The low levels of HeH₈⁹⁺ as a heptagonal umbrella

Nucleus 1 (charge 1) is at (0,0,0); nuclei 2–8 (charge 1) are at height z = −0.6, 1.15 from the z axis, at azimuths 0°, 360/7°, …, 2160/7°; nucleus 9 (charge 2) is at (0,0,0.8). They are held fixed. An electron in ℝ³, at distances r₁, …, r₉ from them, has H = −½Δ − 1/r₁ − … − 1/r₈ − 2/r₉ in atomic units. Which levels lie below −3.92, and in what order?

Bounds are rounded outwards (lower ones down, upper ones up). Gaps come from the printed bounds.

The point group C₇v makes the sites within {2–8} equivalent. Its 5 symmetry sectors are named here by a function that belongs to each, about the centroid, (s) being the invariant one and φ the azimuth; (x,y), (xy) and (cos 3φ) are 2-fold. The second level of (s) is called 2(s). One s orbital on each of the 9 sites spans 3×(s), (x,y), (xy) and (cos 3φ), and the 27 p orbitals span 4×(s), 5×(x,y), 3×(xy), 3×(cos 3φ) and (sin 7φ).

The table gives the distances Rᵢⱼ and, from their unrounded values, the potential of the other charges Zⱼ and ⟨H⟩ (rounded up) in each nucleus's own 1s orbital.
site | to 1 | to 2–8 | to 9 | Σ Zⱼ/Rᵢⱼ | 1s energy
1 | – | 1.30 (×7) | 0.8 | 7.90 | −6.56
2 | 1.30 | 0.998 (×2), 1.80 (×2), 2.24 (×2) | 1.81 | 5.88 | −5.50
9 | 0.8 | 1.81 (×7) | – | 5.11 | −6.96

By Birman–Schwinger, the levels below −(2.8)²/2 are as many as the eigenvalues above 2.8 of Σ ZᵢPᵢₙ/n, where Zᵢ is site i's charge and Pᵢₙ projects on its shell n of Sturmians (hydrogen orbitals with exponent 2.8) in the inner product of −½Δ + 3.92. Past shell N, replacing 1/n by 0 can only lower that count, and by 1/(N+1) only raise it. The larger count is finite once 10/(N+1) < 2.8, from N = 3 on. Interval arithmetic gives these numbers of levels in each sector, and of states in all:
N | (s) | (x,y) | (xy) | others | states | time
2 | ≥1 | ≥0 | ≥0 | ≥0 | ≥1 | 8 ms
3 | 2–8 | 1–5 | 0–3 | 0–2 | 4–28 | 30 ms
4 | 2–4 | 1–2 | 0–1 | 0 | 4–10 | 30 ms
6 | 4 | 2 | 1 | 0 | 10 | 60 ms
So exactly 10 states, not counting spin, lie below −3.92.

Moving the exponent from 2.8 until a count changes encloses each level E.
level | N=4 (0.1 s) | N=8 (0.4 s) | N=13 (7.1 s) | functions | last gap/(−E)
1(s) | [−8.08, −7.40] | [−7.910, −7.866] | [−7.898, −7.886] | 679 | 0.2%
2(s) | [−6.84, −5.37] | [−6.456, −6.356] | [−6.426, −6.400] | 679 | 0.4%
3(s) | [−5.06, −3.62] | [−4.696, −4.647] | [−4.6823, −4.6723] | 679 | 0.2%
4(s) | [−4.62, −3.16] | [−4.364, −4.307] | [−4.347, −4.333] | 679 | 0.3%
1(x,y) | [−6.18, −5.24] | [−6.065, −6.039] | [−6.0578, −6.0521] | 1061 | 0.09%
2(x,y) | [−4.38, −3.01] | [−4.189, −4.167] | [−4.1846, −4.1813] | 1061 | 0.08%
1(xy) | [−4.89, −3.21] | [−4.600, −4.555] | [−4.5885, −4.5803] | 1045 | 0.2%
Of 14 pairs of levels in different sectors, these columns order 8, 14 and 14. N = 13 proves 1(s) < 2(s) < 1(x,y) < 3(s) < 1(xy) < 4(s) < 2(x,y).

The first excitation, to 2(s), costs between 1.46 and 1.50.

With all lengths times 2, N = 13 gives 1(s) in [−4.746, −4.654], 2(s) in [−4.120, −4.071], 1(x,y) in [−3.6636, −3.6536], 3(s) in [−3.476, −3.438], 1(xy) in [−3.194, −3.176], 4(s) in [−2.970, −2.954] and 2(x,y) in [−2.9483, −2.9404]. So these levels have the same order at both sizes.